Hydrogen in a hard sphere with a field gradient and a magnetic field

In atomic units and without spin, H = ½(p + A)² − 1/r − 0.01(2z² − x² − y²), with A = 0.2(−y, x, 0), in the continuum ball r < 6, with ψ = 0 at its wall. Enclose E, the lowest level with L_z = 0 and odd parity in z. Levels are counted within that sector.

Bounds are rounded outwards (lower ones and floors down, upper ones up). Gaps come from the printed numbers.

Split off U = −0.01(2z² − x² − y²) + 0.02(x² + y²), which is at least −0.72 in the ball. The rest, including 0.2L_z, separates, and local energies bound its first levels:
level | orbital | at least | with U = −0.72
1 | 2p | −0.0556 | −0.7756
2 | 4f | 0.4215 | −0.2985
3 | 3p | 0.4215 | −0.2985
4 | 6h | 0.9829 | 0.2629
5 | 5f | 1.1933 | 0.4733

Try f = r(6 − r)Y(1, 0), where Y(ℓ, m) are normalized spherical harmonics with Condon–Shortley signs.
  (2z² − x² − y²)Y(1, 0) = r²[(4/5)Y(1, 0) + (6√21/35)Y(3, 0)], and ⟨r²⟩ = 15.
  (x² + y²)Y(1, 0) = r²[(2/5)Y(1, 0) − (2√21/35)Y(3, 0)], and ⟨r²⟩ = 15.
With ⟨½p²⟩ = 7/24 and ⟨1/r⟩ = 7/24, E ≤ 7/24 − 7/24 − 0.12 + 0.12 ≤ 0.0000, and the variance is 0.09034. Temple's bound E ≥ ⟨H⟩ − variance/(ρ − ⟨H⟩) needs a floor ρ under level 2 but above ⟨H⟩, and −0.2985 is too low.

To raise it, replace U by sU − 0.72(1 − s), so that every level rises with s. A floor ρ for one level then stays valid at larger s. There, each negative root of (H − ρ)v = μ(H − ρ)²v in a basis gives a floor ρ + 1/μ for one of the levels below (Lehmann). With 56 polynomials, and each s chosen beforehand from their Ritz values:
s | floor used | new floors, from level 1 | seconds, given the matrices
0.25 | 0.4733 for level 5 | −0.5989, −0.1507, −0.0719, 0.4612 | 0.003
0.85 | 0.4612 for level 4 | −0.2007, 0.1973, 0.4468 | 0.003
1 | 0.4468 for level 3 | −0.1070, 0.2841 | 0.003
With ρ = 0.2841 as the floor for level 2, the single function f gives E ≥ 0.00000 − 0.09034/0.2841 ≥ −0.32. Four orthogonal functions, each normalized, do better:
function | row of H | row of H² | coefficient
r(6 − r)Y(1, 0) | 0, 0.1721, −0.2171, 0 | 0.09034, 0.20386, −0.16929, −0.12835 | 15
r(6 − r)(r − 15/4)Y(1, 0) | 0.1721, 0.5333, −0.1682, −0.1616 | 0.20386, 0.83586, −0.32941, −0.53531 | −3
r³(6 − r)Y(3, 0) | −0.2171, −0.1682, 0.6270, 0.3889 | −0.16929, −0.32941, 0.88540, 1.74793 | 4
r³(6 − r)(r − 9/2)Y(3, 0) | 0, −0.1616, 0.3889, 1.6749 | −0.12835, −0.53531, 1.74793, 6.31275 | −1
That mixture has ⟨H⟩ ≈ −25.0784/251 ≈ −0.0999, ⟨H²⟩ ≈ 4.22723/251 ≈ 0.01684 and variance 0.00686, so −0.118 ≤ E ≤ −0.099.

Lehmann's lower bound is Temple's for the best mixture. Here it and Ritz's upper bound use polynomials in r, x, y and z that vanish at the wall, and Δ ≈ 0.391 is the distance to level 2.
degree | functions | Lehmann from 0.2841 | Ritz | gap/Δ | seconds, given the matrices
2 | 1 | −0.32 | 0.01 | 0.84 | 0.003
3 | 2 | −0.16 | −0.05 | 0.28 | 0.004
4 | 4 | −0.117 | −0.093 | 0.061 | 0.003
5 | 6 | −0.1092 | −0.1028 | 0.016 | 0.004
6 | 9 | −0.1072 | −0.1058 | 0.0036 | 0.003
8 | 16 | −0.106931 | −0.106884 | 1.2e-4 | 0.004
10 | 25 | −0.1069251 | −0.1069239 | 3.1e-6 | 0.004
12 | 36 | −0.106924781 | −0.106924686 | 2.4e-7 | 0.005
The first floor, −0.2985, is below E itself.

The best function has ⟨2z² − x² − y²⟩ ≈ 16.1 (f has 12.0) and ⟨x² + y²⟩ ≈ 2.89 (f has 6.00), and its largest weights are 0.9054 on Y(1, 0), 0.0908 on Y(3, 0), 0.0037 on Y(5, 0), 7.5e-5 on Y(7, 0) and 8.6e-7 on Y(9, 0) (uncertified).

Scaling the applied fields:
factor | steps in s | level 2's floor before | after | lower | upper
0.1 | 1 | 0.3495 | 0.4032 | −0.063413 | −0.063412
0.3 | 1 | 0.2055 | 0.3700 | −0.076135 | −0.076134
0.7 | 2 | −0.0825 | 0.3156 | −0.094319 | −0.094318
1 | 3 | −0.2985 | 0.2841 | −0.106925 | −0.106924
1.3 | 5 | −0.5145 | 0.2599 | −0.122849 | −0.122848